Two atoms in a one-dimensional trap with a point barrier

Atoms A and B of masses 6 and 1 move on a continuous line, each in a harmonic trap with ħ = ω = 1, at whose centre sits a fixed point barrier C. Pairs repel by gδ(x − x′), with g(AB) = 3, g(AC) = 1 and g(BC) = 10. E is the second level of odd parity.

Bounds are rounded outwards (lower ones down, upper ones up). Gaps come from the printed numbers.

In mass-scaled coordinates this is a plane oscillator, where a pair of reduced mass μ makes a δ line of strength γ = g√μ: 3√(6/7) = 2.7775 for AB, 1√6 = 2.4495 for AC and 10√1 = 10.000 for BC. Each ordering fills a wedge of angle φ, with cos²φ = (6/7) × 6/6² = 1/7 (67.792°) for BAC, cos²φ = (6/7) × 1/1² = 6/7 (22.208°) for ABC and φ = 90° for ACB. Free levels are 2, 2, 4, 4, 4, 4, 6, 6, …, and hard cores on all three pairs give 1 + 180°/67.792° in BAC, so 2 ≤ E ≤ 3.656.

In the free states with (1, 0) and (0, 1) quanta along and across AB, √π V = 2.7775 × [[1, 0], [0, 0]] + 2.4495 × [[1/7, 0.3499], [0.3499, 6/7]] + 10.000 × [[6/7, −0.3499], [−0.3499, 1/7]] ≈ [[11.699, −2.642], [−2.642, 3.528]], with eigenvalues 2.748 and 12.479, so first order estimates 2 + 12.479/√π = 9.041, beyond even the hard-core value.

Weinstein weakens each line by letting it act on only n Hermite modes. With G their free resolvent, each negative eigenvalue of 1/γ + G(ε) is a level lifted above ε. Take ε = 3.2 and the mode x exp(−x²/2), which leaves 1.7 for the motion across. On one line G = Γ(−0.6)/2Γ(−0.1) = 0.1730. Between lines whose directions differ by θ, √π G = Σⱼ C(2j, j) 4⁻ʲ cos²ʲ⁻¹θ (cos²θ − 2j sin²θ)/(2j + 2 − ε):
AB and AC, θ = 67.792°: √(1/7) × [−1/1.2 − (11/14)/0.8 − (69/392)/2.8 − (25/784)/4.8 − 0.00535/6.8 + …], so the whole series gives G = −0.4022
AB and BC, θ = 22.208°: √(6/7) × [−1/1.2 + (2/7)/0.8 + (9/98)/2.8 − (135/2744)/6.8 + …], so G = −0.2699
AC and BC, θ = 180° − 90.000°: G = 0 at a right angle.
On AB, AC and BC, 1/γ + G = [[0.3600 + 0.1730, −0.4022, −0.2699], [−0.4022, 0.4082 + 0.1730, 0], [−0.2699, 0, 0.1000 + 0.1730]], with eigenvalues −0.0050, 0.383 and 1.01. Of two free levels under 3.2, one can stay, so E ≥ 3.2. At 3.25, [[0.578, −0.409, −0.240], [−0.409, 0.626, 0], [−0.240, 0, 0.318]] lifts zero of two, too few.

Rayleigh–Ritz with polynomials in each wedge's polar coordinates gives upper bounds. Gaps are relative to the shift from 2, about 1.24.
n | trial functions | lower | upper | gap | time
1 | hard cores | 3.20 | 3.66 | 37% | 0.11 s
2 | 18 | 3.242 | 3.259 | 1.4% | 0.15 s
4 | 60 | 3.24458 | 3.24491 | 0.027% | 0.22 s
8 | 126 | 3.244834 | 3.244876 | 0.0034% | 0.40 s
16 | 270 | 3.2448686 | 3.2448751 | 0.00052% | 1.2 s
32 | 432 | 3.2448739 | 3.2448751 | 9.7×10⁻⁵% | 4.6 s
So 3.2448739 ≤ E ≤ 3.2448751. Eight modes give 2.892 without AB (whose trial ⟨V⟩ is 0.135), 3.141 without AC (whose trial ⟨V⟩ is 0.083) and 3.038 without BC (whose trial ⟨V⟩ is 0.030).

The same methods enclose the other low levels of this symmetry.
level | free | bounds (lower at n = 8) | all cores hard
lowest | 2 | [2.706179, 2.706183] | 1 + 180°/90.000° ≈ 3.000 in ACB
third | 4 | [4.625467, 4.625480] | 3 + 180°/90.000° ≈ 5.000 in ACB
fourth | 4 | [4.713870, 4.713873] | 1 + 360°/90.000° ≈ 5.000 in ACB
fifth | 4 | [5.19581, 5.19598] | 3 + 180°/67.792° ≈ 5.655 in BAC
sixth | 4 | [5.592667, 5.592670] | 1 + 360°/67.792° ≈ 6.310 in BAC

Scaling all couplings:
g(AB), g(AC), g(BC) | lower at n = 16 | upper
0.3, 0.1, 1 | 2.5027799 | 2.5027804
1.5, 0.5, 5 | 3.0602535 | 3.0602575
6, 2, 20 | 3.4011886 | 3.4011975
30, 10, 100 | 3.595100 | 3.595112